Coupled CH₃ tops in 3-pentanone

In 3-pentanone (SMILES CCC(=O)CC), with the dihedrals O–C–C–C near 0° and O–C–C–C near 0°, top 1 is a CH₃ on C and top 2 a CH₃ on C. Let φᵢ be top i's angle from the potential's minimum, right-handed about the bond that points out to it. With pᵢ = −i∂/∂φᵢ, yᵢ = 1 − cos 3φᵢ and sᵢ = sin 3φᵢ, the model on the torus is, in cm⁻¹,

H = 5.52p₁² + 5.52p₂² − 0.4p₁p₂ + 421y₁ + 421y₂ + 3y₁y₂ − 22s₁s₂.

The potential was fitted to MP2/def2-TZVP energies of relaxed structures (rms error 6 cm⁻¹), and the kinetic terms come from the moments of inertia; the rounded numbers define H. Each pᵢ is conserved modulo 3. Let E(σ₁,σ₂) be the lowest level with pᵢ ≡ σᵢ, and bound E(0,0), E(1,0), E(1,1) and E(1,−1) well enough to order them. All claims are about this model, not about experiment.

Bounds, including derived ones and the separated tops' levels, are rounded outwards (lower ones down, upper ones up), unless marked ≈. The percentage comes from the printed numbers.

First separate the tops, using −0.4p₁p₂ ≥ −0.2(p₁² + p₂²), 3y₁y₂ ≥ 0 and −22s₁s₂ ≥ −11(s₁² + s₂²). Then H ≥ h₁ + h₂, with h₁ = 5.32p₁² + 421y₁ − 11s₁² and h₂ the same for top 2. Plane waves with a bounded tail give their two lowest levels from below: h₁ has 95.101 and 279.554 for σ = 0, and 95.101 and 279.548 for σ = ±1. The sum of the two tops' lowest levels bounds a sector's lowest level. The smaller sum with one top excited, β, bounds its next level.

sector | separable bound | β
(0,0) | 190.202 | 374.655
(1,0) | 190.202 | 374.649
(1,1) | 190.202 | 374.649
(1,−1) | 190.202 | 374.649

Against the upper bound E(0,0) ≤ 198.148264 found below, this is 7.95 too low (4.0% of E(0,0), in 300 ms), whereas the product state closest to the last Ritz vector below gives E(0,0) ≤ 198.1509, 0.0026 higher. Switching on one coupling at a time (uncertified), −0.4p₁p₂ moves the level by −0.031 and leaves a slack of 3.5; 3y₁y₂ moves the level by 0.044 and leaves a slack of 0.045; −22s₁s₂ moves the level by −0.051 and leaves a slack of 4.4.

In waves with pᵢ = σᵢ + 3kᵢ, the diagonal is the kinetic energy plus 845, and the elements for a step in (p₁, p₂) are −212 for ±(3, 0), −212 for ±(0, 3), 6.25 for ±(3, 3) and −4.75 for ±(3, −3). Keep |kᵢ| ≤ M. The Ritz vector's mean and variance, evaluated exactly, go into Temple's inequality with β. In the table it first beats the separable bound at M = 3, where it is 198.795 − 663.53/(374.655 − 198.795) ≈ 195.02 for E(0,0). Differences between sectors are taken before the levels' bounds are rounded.

M | E(0,0) | E(1,0) − E(0,0) | E(1,1) − E(1,−1) | time
1 | [−215, 295] | [−535, 514] | [−571, 574] | –
2 | [165, 210] | [−46, 46] | [−51, 51] | 10 ms
3 | [195.0, 198.8] | [−4.4, 4.0] | [−6, 6] | 20 ms
4 | [198.01, 198.17] | [−0.20, 0.16] | [−0.27, 0.27] | 30 ms
5 | [198.1456, 198.1486] | [−0.0042, 0.0032] | [−0.007, 0.007] | 50 ms
6 | [198.148235, 198.148266] | [0.000080, 0.000163] | [−8×10⁻⁵, 8×10⁻⁵] | 70 ms
7 | [198.148263, 198.148264] | [0.00013112, 0.00013165] | [−6×10⁻⁷, 6×10⁻⁷] | 100 ms
8 | [198.148263, 198.148264] | [0.00013145, 0.00013147] | [−2.4×10⁻⁹, 2.1×10⁻⁹] | 100 ms
9 | [198.148263, 198.148264] | [0.00013146, 0.00013147] | [−1.71×10⁻¹⁰, −1.58×10⁻¹⁰] | 300 ms
10 | [198.148263, 198.148264] | [0.00013146, 0.00013147] | [−1.6429×10⁻¹⁰, −1.6426×10⁻¹⁰] | 200 ms

The sign of E(1,0) − E(0,0) is fixed at M = 6 and the sign of E(1,1) − E(1,−1) is fixed at M = 9. The last row's bounds also put E(1,1) − E(1,0) in [0.00013145, 0.00013146], so the order in 3-pentanone is E(0,0) < E(1,0) < E(1,1) < E(1,−1). The splitting E(1,0) − E(0,0) is 3.9410 to 3.9414 MHz. For independent tops the splittings would add; here the mean of E(1,±1) departs from that by an amount in [−1.64×10⁻¹¹, −1.62×10⁻¹¹]. Alone, and uncertified, −0.4p₁p₂ would make E(1,1) − E(1,−1) equal to −1.7×10⁻¹⁰, and −22s₁s₂ to 8.7×10⁻¹⁴.

Gaps and ratios use the printed bounds unless stated. Intermediate decimals and uncertified values are each rounded from full precision. The conclusions use the row M = 10.